A Landau-level droplet of eight spin-polarized fermions at L = 49 with V₁ and V₃ repulsion: bounds from smaller clusters

Eight spin-polarized fermions in the plane are restricted to one Landau level, with orbitals of angular momentum 0, 1, 2, … and total angular momentum L = 49, which leaves 525 states. A pair of relative angular momentum m (odd) has the energy V_m = 1 at m = 1, 0.5 at m = 3 and 0 beyond. Bound the least interaction energy E.

Bounds are rounded outwards (lower ones down, upper ones up), the certificate's constant down, and the first term of each S(x) up. Gaps come from the printed numbers.

The energy is Σ V_m n_m, where n_m ≥ 0 is the mean number of pairs with that m, so conditions on the n_m bound it from below. The m of the 28 pairs sum to 8/2 times the part of L that isn't in the centre of mass, so Σ m n_m ≤ 8·49/2 = 196, a mean m ≤ 7. That allows n₅ = 28, so it gives only E ≥ 0.

The guiding-centre structure factor at wave number √x is a mean square. Averaged over directions, that says S(x) = 4 exp(x/2) + Σ n_m L_m(x) ≥ 0, with Laguerre's L_m. With the first term rounded up, that optimum has S(0.7) ≈ 5.68 + 28·(−0.573) ≈ −10.4. Imposing it at 19 points up to x = 5 gives 4.76, at n₁ ≈ 4.77, n₅ ≈ 13.93, n₉ ≈ 3.94, n₁₁ ≈ 0.770, n₁₅ ≈ 0.192 and n₁₇ ≈ 4.40 (rounded afterwards). The rounded certificate is V_m ≥ 0.8159 − 0.065 m + 0.0188 L_m(0.5) + 0.797 L_m(0.6) + 0.0036 L_m(4) + 0.0172 L_m(5) for m = 1, 3, …, 49, so E ≥ 28·0.8159 − 0.065·196 − 0.0188·5.14 − 0.797·5.4 − 0.0036·29.56 − 0.0172·48.73 ≥ 4.76.

Clusters give another bound. Let e_k(M) be the least energy of k particles with angular momentum M. Any k of the eight have the same energy per pair as the whole, and a mean internal M ≤ 49(k − 1)/7, so the lower convex hull of e_k over all M ≤ 49 bounds that energy. Only M near the mean are listed, but the hull also takes in the others, bounded by diagonalization or by the hull for k − 1.
k = 3, mean M ≤ 14: for M = 9 to 19, e₃ ≥ 0.5828, 0.5828, 0.5828, 0.1504, 0.1504, 0.1504, 0, 0, 0, 0, 0. The hull rests on M = 12 and 15, so E ≥ (28/3)·[(1/3)·0.1504 + (2/3)·0] ≥ 0.46.
k = 4, mean M ≤ 21: for M = 16 to 26, e₄ ≥ 1.3813, 1.3813, 0.9021, 0.9021, 0.8592, 0.8592, 0.3893, 0.3893, 0.3893, 0.3893, 0.1125. The hull rests on M = 18 and 22, so E ≥ (28/6)·[(1/4)·0.9021 + (3/4)·0.3893] ≥ 2.41.
k = 5, mean M ≤ 28: for M = 23 to 33, e₅ ≥ 2.3471, 2.3471, 2.0899, 1.9569, 1.8348, 1.5963, 1.5963, 1.3372, 1.3372, 1.1421, 1.1247. The hull rests on M = 28, so E ≥ (28/10)·1.5963 ≥ 4.46.

From above, the best single configuration, in the orbitals 0, 4, 5, 6, 7, 8, 9, 10, has n₁, n₃, …, n₁₅ ≈ 4.60, 5.87, 4.15, 2.67, 2.65, 2.66, 2.49, 1.65 and, from all its unrounded n_m, E ≤ 7.54. Diagonalization gives 4.76, 4.25, 5.21, 3.73, 2.93, 2.25, 1.72, 1.38 and E ≤ 6.89.
bound | largest matrix | E ≥ | gap/6.89 | time
pairs | 1 | 0.00 | 100% | –
pairs and S(x) | 1 | 4.76 | 31% | 50 ms
k = 3 | 30 | 0.46 | 93% | 10 ms
k = 4 | 120 | 2.41 | 65% | 40 ms
k = 5 | 674 | 4.46 | 35% | 0.3 s

For L = 46 to 51, the best of these methods, rerun at each L (reaching k = 7, 7, 5, 5, 5 and 5, with clusters capped at 1,600 states), put E in [6.93, 7.50], [6.71, 7.40], [5.02, 7.14], [4.76, 6.89], [4.51, 6.65], [4.26, 6.55].